Particular solutions in a convex quadrilateral

The vertices are A(0, 0), B(4, 0), C(4, 2) and D(0, 1), anticlockwise. Enclose the lowest eigenvalues of the continuum −∇² with hard walls.

Bounds are rounded outwards (lower ones down, upper ones up), and the relative error ε is rounded up.

In polar coordinates about a corner, with θ = 0 on the next side and continuous across the polygon, write [ν] = J_ν(2.18r) sin νθ. If ν is a multiple of 180°/angle, this vanishes on both adjacent sides. The sum u of the terms below solves −∇²u = 2.18²u exactly, and is fitted to be small on the walls. Every fit starts from an accurate finite-element estimate of the level.

corner | angle | terms | r, θ at (2.6, 0.8) | value there
A | 90° | 0.08[2] + 0.05[4] + 0.12[6] | 2.720, 17.1° | 0.0346
B | 90° | 1.5[2] − 1.04[4] + 0.59[6] | 1.612, 60.3° | 0.7787
C | 75.96° | 0.52[2.370] + 0.25[4.739] | 1.844, 26.6° | 0.2321
D | 104.04° | 0.13[1.730] − 0.08[3.460] − 0.16[5.190] | 2.608, 85.6° | −0.0447

side | u at its midpoint, corner by corner | proved bound on its size along the side
AB | −0.0306 + 0.0353 = 0.0047 | 0.011
BC | 0.0190 − 0.0181 = 0.0009 | 0.0059
CD | −0.011 + 0.005 = −0.006 | 0.023
DA | 0.0101 − 0.0102 = −0.0001 | 0.0071

On the disc of radius 0.8 about (2.6, 0.8), the angular mean of u is 1.0007 J₀(2.18r), whose square integrates to 1.0007²π×0.8²(J₀² + J₁²), with J₀ = 0.3725 and J₁ = 0.5799 at the rim. So ‖u‖ ≥ 0.977. Then ε = (wall maximum)√area/‖u‖ ≤ 0.023√6/0.977 ≤ 0.058, and Moler–Payne puts a level between 2.18²/(1 ± ε), in [4.49, 5.05]. It is λ₁, since finite elements prove λ₂ ≥ 7.29. Longer sums, with the wavenumber refitted, give:

terms | relative error ε | lower | upper | time
16 | 0.014 | 4.70 | 4.84 | 0.1 s
24 | 3.1×10⁻⁵ | 4.77031 | 4.77061 | 0.1 s
32 | 1.2×10⁻⁶ | 4.770452 | 4.770465 | 0.2 s
40 | 3.1×10⁻⁶ | 4.770443 | 4.770474 | 0.3 s
48 | 7.1×10⁻⁸ | 4.77045831 | 4.77045900 | 0.3 s

With one corner left out and all 32 terms placed at the others, ε is 0.0023 without D (ν = 1.730), 0.0011 without C (ν = 2.370), 4.1×10⁻⁶ without A (ν = 2) and 3.1×10⁻⁶ without B (ν = 2).

Higher levels are enclosed in the same way, and numbered by finite-element bounds on their neighbours.

level | the one before ≤ | the next ≥ | ε, 48 terms | enclosure
2 | 4.78 | 10.4 | 2.1×10⁻⁵ | 7.35681 to 7.35712
3 | 7.36 | 14.5 | 0.0023 | 10.538 to 10.588
4 | 10.6 | 15.0 | 0.012 | 14.56 to 14.92